The scattering parameter of the finite-range potential (1 − r)/√r in four dimensions, ℓ = 0, bounded by its Born series

In the continuum in four dimensions, H = −∇² + g v(r) (ħ = 1, mass ½), with v(r) = (1 − r)/√r for r < 1 and v = 0 beyond. At zero energy and ℓ = 0 the radial function R approaches 1 − a/r². How tightly do N Born terms confine a at g = 80 and g = −7.9, and what changes with ℓ = 1?

Bounds are rounded outwards (lower ones down, upper ones up), as is the limit on the eigenvalues x, but coefficients in formulas go to the nearest. Percentages, except shares of μ, come from the printed numbers.

Expand R = Σ(−g)ⁿfₙ from the free solution f₀ = 1. Later orders are bounded and solve −fₙ₊₁″ − 3fₙ₊₁′/r = v fₙ with fₙ₊₁′(1) = −2fₙ₊₁(1). Then a = m₀g − m₁g² + m₂g³ − …, with mₙ = fₙ₊₁(1).

v f₀ = 1/√r − √r
f₁ = 2/15 − 4r^(3/2)/21 + 4r^(5/2)/45
m₀ = 2/63 ≈ 0.03174603
v f₁ = 2/(15√r) − 2√r/15 − 4r/21 + 88r²/315 − 4r³/45
f₂ = 19/1575 − 8r^(3/2)/315 + 8r^(5/2)/675 + 4r³/315 − 11r⁴/945 + 4r⁵/1575
m₁ = 2/945 ≈ 0.002116402
v f₂ = 19/(1575√r) − 19√r/1575 − 8r/315 + 176r²/4725 + 4r^(5/2)/315 − 8r³/675 − 23r^(7/2)/945 + 67r^(9/2)/4725 − 4r^(11/2)/1575
f₃ = 9794/10135125 − 76r^(3/2)/33075 + 76r^(5/2)/70875 + 8r³/4725 − 22r⁴/14175 − 16r^(9/2)/36855 + 8r⁵/23625 + 92r^(11/2)/155925 − 268r^(13/2)/1044225 + 16r^(15/2)/448875
m₂ = 64768/416645775 ≈ 0.0001554510
m₃ ≈ 0.00001166720, m₄ ≈ 8.805598×10⁻⁷, m₅ ≈ 6.655981×10⁻⁸, m₆ ≈ 5.033272×10⁻⁹

These are moments of a positive measure μ on the eigenvalues x of the Birman–Schwinger kernel K = √v (−∇²)⁻¹ √v, and a = ∫ g dμ/(1 + gx). Here Tr K = 2/15 ≈ 0.13333 and Tr K² = 2/315 ≈ 0.0063492, which exceeds each x², so 0 < x < 1/12.5. For g > −12.5, Jensen's inequality for dμ shows that (2g/63)/(1 + g/15) is below a for repulsion and above it for attraction. For x dμ it gives a ≤ 2g/63 − (2g²/945)/(1 + 32384g/440895). For (1 − 12.5x)dμ, whose mean is (m₁ − 12.5m₂)/(m₀ − 12.5m₁) = 14438/440895, it gives a ≥ (4199g/468756)/(1 + 14438g/440895) + (24925g/1093764)/(1 + 2g/25). With m₀m₂ − m₁² = 3988/8749561275, m₀m₃ − m₁m₂ = 9778/236238154425 and m₁m₃ − m₂² ≈ 5.2747×10⁻¹⁰, the two-point Gauss rule sharpens the first formula to (2g/63 + 6499g²/8479485)/(1 + 4889g/53838 + 0.00115726g²). Decimals are shown rounded, while these formulas, the Born sums and the bounds use unrounded ones. The tables use such rules for N moments, fixing nodes at the ends of the range as needed (Radau, Lobatto), and gaps are relative to a as found by direct integration.

At g = 80 the series diverges, its radius being below m₀/m₁ ≈ 15.00:
N | Born sum | lower | upper | gap
1 | 2.540 | 0.343 | 2.54 | 455%
2 | −11.01 | 0.401 | 0.710 | 64%
3 | 68.59 | 0.444 | 0.570 | 26%
4 | −409.3 | 0.4750 | 0.533 | 12%
5 | 2476 | 0.4769 | 0.4864 | 2.0%
6 | −14970 | 0.48246 | 0.4856 | 0.65%
7 | 90580 | 0.48253 | 0.482918 | 0.080%
Direct integration (uncertified) gives 0.482824, so the upper bound has 87% of the slack at N = 4. The hard sphere's a ≤ 1 beats the upper bound up to N = 1.

At g = −7.9 the sector has no bound state, since 7.9 < 12.5:
N | Born sum | lower | upper | gap
1 | −0.2508 | −0.682 | −0.250 | 75%
2 | −0.3829 | −0.610 | −0.529 | 14%
3 | −0.4595 | −0.585 | −0.5654 | 3.4%
4 | −0.5050 | −0.5767 | −0.57199 | 0.82%
5 | −0.5321 | −0.57261 | −0.572238 | 0.065%
6 | −0.5482 | −0.572279 | −0.57225413 | 0.0043%
Direct integration (uncertified) gives −0.57225448, so the four-term sum misses by 12% and the Gauss rule by 0.046%.

With ℓ = 1, R approaches r − a/r³, R/r = Σ(−g)ⁿfₙ, f₀ = 1 and −fₙ₊₁″ − 5fₙ₊₁′/r = v fₙ with fₙ₊₁′(1) = −4fₙ₊₁(1):
v f₀ = 1/√r − √r
f₁ = 1/15 − 4r^(3/2)/33 + 4r^(5/2)/65
m₀ = 1/143 ≈ 0.006993007
v f₁ = 1/(15√r) − √r/15 − 4r/33 + 392r²/2145 − 4r³/65
f₂ = 173/64350 − 4r^(3/2)/495 + 4r^(5/2)/975 + 4r³/693 − 49r⁴/8580 + 4r⁵/2925
m₁ = 5/36036 ≈ 0.0001387501
m₂ ≈ 3.358259×10⁻⁶, m₃ ≈ 8.655502×10⁻⁸
Now Tr K = 1/15 ≈ 0.066667 and Tr K² = 2/2145 ≈ 0.00093240, so 0 < x < 1/32. For g > −32, 0.00420002g/(1 + 0.0122545g) + 0.00279299g/(1 + g/32) ≤ a ≤ g/143 − (5g²/36036)/(1 + 77138g/3187041). At g = 80 that is 0.2335 ≤ a ≤ 0.258, around the integrated 0.2430, a gap of 10% instead of 26%. The Gauss rule (g/143 + 0.0000914261g²)/(1 + 0.0329152g + 0.000172848g²) gives a ≥ 0.2414. Numerically, the largest x is 1/37.30 instead of 1/13.22, and its share of μ 62% instead of 85%.